Handy–Bessis bounds for the potential 8/r⁸ + 2r³ (three dimensions, ℓ = 3)

A particle in three dimensions has H = ½p² + V(r), with V = 8/r⁸ + 2r³ and ħ = m = 1. Its angular momentum is ℓ = 3. Bound the lowest level of this sector, E₀.

Bounds, including derived ones, are rounded outwards (lower ones down, upper ones up). Widths and widening factors come from the printed numbers.

The reduced radial function u obeys −0.5u″ + Uu = Eu, with U = 8r⁻⁸ + 6r⁻² + 2r³, and vanishes at the origin faster than any power. The lowest state has no node, so μₜ = ∫rᵗu dr are the moments of a positive measure. For a test function h, (H − E)h = R with
  R = −0.5h″ + (2r³ + 6r⁻² + 8r⁻⁸ − E)h.
At E = E₀, ∫Ru dr = 0. Taking h = rᵗ for any integer t gives
  2μₜ₊₃ − Eμₜ − 0.5(t + 3)(t − 4)μₜ₋₂ + 8μₜ₋₈ = 0
With μ₀ = 1, in terms of E, μ₁, μ₋₁, μ₂, μ₋₂, μ₃, μ₋₃, μ₄ and μ₋₄,
  μ₋₈ = 0.125E − 0.75μ₋₂ − 0.25μ₃
  μ₋₉ = 0.125Eμ₋₁ − 0.25μ₂ − 0.625μ₋₃
  μ₋₇ = 0.125Eμ₁ − 0.75μ₋₁ − 0.25μ₄
  μ₋₁₀ = −0.25μ₁ + 0.125Eμ₋₂ − 0.375μ₋₄

Their Hankel matrix must be positive, also when weighted by r. Where that fails, some h has R > 0, which the integral above forbids at E₀. At E = 11.5,
  h = r⁴ − 23r² + 62r − 54.9 + 16r⁻¹
  h″ = 12r² − 46 + 32r⁻³
  R = 2r⁷ − 46r⁵ + 112.5r⁴ − 109.8r³ + 296.5r² − 713r + 516.35 + 188r⁻¹ − 329.4r⁻² + 80r⁻³ + 8r⁻⁴ − 184r⁻⁶ + 496r⁻⁷ − 439.2r⁻⁸ + 128r⁻⁹
R is positive for r > 0, with minimum 0.29 at r ≈ 1.36. As h > 0 too, the local energy E + R/h exceeds E, and E₀ > 11.5 (Barta).
At E = 14,
  h = r⁵ − 52r³ + 254r² − 525r + 541.36 − 274.8r⁻¹ + 55r⁻²
  h″ = 20r³ − 312r + 508 − 549.6r⁻³ + 330r⁻⁴
  R = 2r⁸ − 104r⁶ + 494r⁵ − 1050r⁴ + 1806.72r³ − 4105.6r² + 7304r − 6309.04 + 697.2r⁻¹ + 2478.16r⁻² − 1366r⁻³ + 165r⁻⁴ − 416r⁻⁵ + 2032r⁻⁶ − 4200r⁻⁷ + 4330.88r⁻⁸ − 2198.4r⁻⁹ + 440r⁻¹⁰
R is positive for r > 0, with minimum 0.025 at r ≈ 1.14. Here h changes sign at r ≈ 0.832 and 2.19. Kept only where h < 0, so that hR < 0, the test function is a trial state of energy below E, so E₀ < 14.
The table has the best bounds found as more moments are used, each with an exactly checked h. Diagonalization guides the search for E. The interval's width is relative to the first excitation energy in this sector, E₁ − E₀ ≈ 8.17.

moments | matrix size | E₀ | width | seconds
r⁻⁷ to r⁵ | 7 | ≥ 8.8 | — | 0.04
r⁻⁸ to r⁶ | 8 | ≥ 9.4 | — | 0.06
r⁻⁹ to r⁷ | 9 | ≥ 12.0 | — | 0.07
r⁻¹¹ to r⁹ | 11 | [13.06, 13.9] | 0.10 | 0.1
r⁻¹³ to r¹¹ | 13 | [13.170, 13.213] | 0.0053 | 0.2
r⁻¹⁵ to r¹³ | 15 | [13.1846, 13.1888] | 5.1×10⁻⁴ | 0.2
r⁻¹⁷ to r¹⁵ | 17 | [13.18756, 13.18784] | 3.4×10⁻⁵ | 0.3
r⁻²¹ to r¹⁹ | 21 | [13.18776134, 13.1877630] | 2.0×10⁻⁷ | 0.8

With moments from r⁻¹¹ to r⁹: leaving out the matrix weighted by r widens the interval to [11.7, 13.9], by a factor of 2.6.

E₀ is concave in the coefficient of r⁻⁸ in V, with slope ⟨r⁻⁸⟩. The same method gives E₀ ≥ 13.0983156 at 7.4 and E₀ ≥ 13.2730801 at 8.6. The chords to E₀ ≤ 13.1877630 at 8 put ⟨r⁻⁸⟩ in [0.1421, 0.1491], and diagonalization gives 0.1455.

Let E* be the lowest level for ℓ = 4. With test functions h,
  R = −0.5h″ + (2r³ + 10r⁻² + 8r⁻⁸ − E)h
  2μₜ₊₃ − Eμₜ − 0.5(t + 4)(t − 5)μₜ₋₂ + 8μₜ₋₈ = 0
  μ₋₈ = 0.125E − 1.25μ₋₂ − 0.25μ₃
  μ₋₉ = 0.125Eμ₋₁ − 0.25μ₂ − 1.125μ₋₃
  μ₋₇ = 0.125Eμ₁ − 1.25μ₋₁ − 0.25μ₄
At E = 13.5,
  h = r⁴ − 25r² + 70r − 64.7 + 20r⁻¹
  h″ = 12r² − 50 + 40r⁻³
  R = 2r⁷ − 50r⁵ + 126.5r⁴ − 129.4r³ + 381.5r² − 945r + 648.45 + 430r⁻¹ − 647r⁻² + 180r⁻³ + 8r⁻⁴ − 200r⁻⁶ + 560r⁻⁷ − 517.6r⁻⁸ + 160r⁻⁹
R is positive for r > 0, with minimum 0.20 at r ≈ 1.40. Also h > 0, so E* > 13.5.
At E = 16,
  h = r⁵ − 56r³ + 284r² − 610.2r + 655.375 − 347.34r⁻¹ + 72.8r⁻²
  h″ = 20r³ − 336r + 568 − 694.68r⁻³ + 436.8r⁻⁴
  R = 2r⁸ − 112r⁶ + 552r⁵ − 1220.4r⁴ + 2206.75r³ − 5238.68r² + 9516.8r − 7930 − 544.56r⁻¹ + 5388.95r⁻² − 3118.06r⁻³ + 509.6r⁻⁴ − 448r⁻⁵ + 2272r⁻⁶ − 4881.6r⁻⁷ + 5243r⁻⁸ − 2778.72r⁻⁹ + 582.4r⁻¹⁰
R is positive for r > 0, with minimum 0.0087 at r ≈ 1.84. Here h changes sign at r ≈ 0.879 and 2.27, so E* < 16.
Moments from r⁻²¹ to r¹⁹ put E* in [15.1936211, 15.1936234], and E* − E₀ in [2.00585810, 2.00586206].